Ge–H stretches of dibromogermane with 2 quanta

In dibromogermane (SMILES [Br][GeH2][Br]), take 2 Ge–H bonds that share their Ge atom, and no other motion. With Δrᵢ a bond's extension and Morse parameters a = 1.47 Å⁻¹, let xᵢ = aᵢΔrᵢ ∈ ℝ, pᵢ = −i∂/∂xᵢ and yᵢ = 1 − exp(−xᵢ). Masses, angles and B3LYP/def2-SVP force constants, rounded, give in cm⁻¹

H = 36.6(p₁² + p₂²) − 0.41p₁p₂ + 31900(y₁² + y₂²) − 210y₁y₂.

With eigenvalues E₀ ≤ E₁ ≤ … counted by multiplicity, enclose the cluster E₃ to E₅, in which the bonds share 2 quanta. All claims are about this model, not about experiment.

Bounds, including derived ones and the highest Ritz value, are rounded outwards (lower ones down, upper ones up), and the fraction paid for each cross term is rounded up. Percentages come from the printed numbers.

Uncoupled, the Morse levels are 2161.055(v + ½) − 36.6(v + ½)². In products of those states the cluster's diagonal energies are 6245.0 for |20⟩, |02⟩; 6317.9 for |11⟩. Moving one quantum gives elements such as ⟨20|H|11⟩ = −12.6; for harmonic bonds 1 and 2 with a single quantum it would be −0.205·29.52 − 105/29.52 = −9.6, where 29.52 is √(31900/36.6). The eigenvalues of this block are the usual local-mode estimate, and are not bounds.

To count levels, pay for each cross term out of its two squares (2|ab| ≤ a² + b²). That leaves 0.994 of the pᵢ² terms and 0.996 of the yᵢ² terms, so H is at least a sum of Morse oscillators with levels 2150.249(v + ½) − 36.3804(v + ½)². It gives E₃ ≥ 6214.2, which is 26.4 too low. But it has just 6 states with at most 2 quanta, and the lowest of the others, |03⟩, proves E₆ ≥ 8146.2.

That is 1824 above the highest Ritz value in those 6 products, 6322.01, so Temple's inequality, with that Ritz vector's variance, gives E₅ ≥ 6321.97. For the other levels it would divide by spacings inside the cluster. Lehmann's method needs only the outer gap: if (H − λ)(H − 8146.2) is negative on a j-dimensional space, then E_(6−j) > λ. The table gives the distance between Lehmann's and Ritz's bounds before rounding (but with their floating-point margins), for three levels and for the widest in the cluster, which is also given relative to the cluster's spread of 81.4.

quanta in the basis | functions | E₀ | E₃ | E₅ | widest | widest/spread | time
≤ 2 | 6 | 6.7×10⁻⁵ | 0.0088 | 0.024 | 0.024 | 0.029% | 30 ms
≤ 4 | 15 | 3.7×10⁻⁷ | 0.0012 | 0.00095 | 0.0012 | 0.0015% | 30 ms
≤ 6 | 28 | 2.1×10⁻⁸ | 1.5×10⁻⁵ | 8.9×10⁻⁶ | 1.5×10⁻⁵ | 1.8×10⁻⁵% | 30 ms
≤ 8 | 45 | 2.4×10⁻⁸ | 2.5×10⁻⁷ | 1.5×10⁻⁷ | 2.5×10⁻⁷ | 3.1×10⁻⁷% | 60 ms

The best enclosures are 2142.69345 ≤ E₀ ≤ 2142.69346 and the following. The last column is the Ritz state's weight on products with all quanta in one bond, uncertified.

level | enclosure | block's eigenvalue | which is | weight
E₃ | [6240.57677, 6240.57678] | 6240.58054 | too high | 0.95
E₄ | [6245.26031, 6245.26032] | 6245.2731 | too high | 1.00
E₅ | [6321.98572, 6321.98573] | 6321.9996 | too high | 0.05

The same calculation encloses the lower clusters. The lowest 2 levels of a cluster span [18.241, 18.242] with 1 quantum and [4.6835, 4.6836] with 2. So for these Ge–H bonds the span provably shrinks from 1 to 2 quanta.

Gaps and ratios use the printed bounds unless stated. Intermediate decimals and uncertified values are each rounded from full precision.